A Delsarte–Yudin test of the axes through an eigenspace embedding of a Hadamard graph of order 36 as a ground state of 1/(r² + 1)² on ℝP³⁵

N = 72 undirected axes in ℝ³⁶ act as classical particles. Two at an angle θ have the distance r = sin θ. The energy E sums 1/(r² + 1)² over all 2556 pairs, and E₀ is its minimum. The candidate is the axes through the vertices of a Hadamard graph of order 36, which is distance-regular with intersection array {36, 35, 18, 1; 1, 18, 35, 36}, projected on the eigenspace −6 of its adjacency matrix and normalized.

Bounds are rounded outwards (lower ones down, upper ones up). Unlike other decimals, differences from a bound (also as percentages) use its printed value.

A vertex has 36, 70, 36, 1 others at graph distances 1, 2, 3, 4. The eigenvalue equation for the inner products t_i at distance i reads 36t₁ = −6, 1 + 35t₂ = −6t₁, 18t₁ + 18t₃ = −6t₂, 35t₂ + t₄ = −6t₃, so they are −1/6, 0, 1/6, −1. Their squares sum to 4 over all vertices, which confirms the dimension 144/4 = 36. Opposite points share an axis, so the counts at ± each inner product are added and halved.

With t = cos²θ, a pair has f(t) = 1/(2 − t)². The zonal polynomials of ℝP³⁵ are P₁ = (36t − 1)/35, P₂ = (1520t² − 228t + 3)/1295, P₃ = (4928t³ − 1680t² + 120t − 1)/3367, … Decimals are calculated from unrounded values, and then rounded.
t | partners n | f | P₁ | P₂ | P₃
0 | 35 | 1/4 | −1/35 | 3/1295 | −1/3367
1/36 | 36 | 1296/5041 | 0 | −5/2997 | 119/350649
So E/N = ½ Σ n f = 363059/40328. The candidate's structure factors S_k = 1 + Σ n P_k are S₁ = 0, S₂ = 340/333, S₃ = 39032/38961, so it's a 1-design. Any configuration's S_k are sums of squares, and for h = Σ c_k P_k,
2E/N = 72c₀ − h(1) + Σ n (f − h) + Σ_(k≥1) c_k S_k.
A bound needs h ≤ f and c₁, c₂, … ≥ 0.

Interpolating f at its own 0, 1/36, 1/36 gives Newton coefficients 1/4, 1287/5041, 69660/357911, and h = 0.2573685 + 0.2713419 P₁ + 0.1658191 P₂. It proves E₀/N ≥ 8.91800, and misses the candidate by (c₂S₂)/2 ≈ 0.0847.

With S₁ = 0 the 71 partners have the mean t = 1/71, so Jensen's inequality suggests a tangent there. At t = 1/71, f = 5041/19881 and f′ = 0.255357, so the tangent is h = 0.2570553 + 0.2482637 P₁. The slack f − h = (5041/2803221)(t − 1/71)²(425 − 142t)/(2 − t)² is nonnegative on [0, 1). Hence E₀/N ≥ (72c₀ − h(1))/2 ≈ (72 × 0.2570553 − 0.505319)/2, and
9.00133 ≤ E₀/N ≤ 9.00266.

These bounds differ by 0.00133, which is 0.99% of the 0.135 saved over random positions. Of the slack, 50.2% comes from t = 0 and 49.8% from t = 1/36. The candidate is not a ground state: numerical descent reaches a verified E/N ≤ 9.00148, which is below the candidate's E/N by 0.00117, or 88% of the gap. So 9.00133 ≤ E₀/N ≤ 9.00148.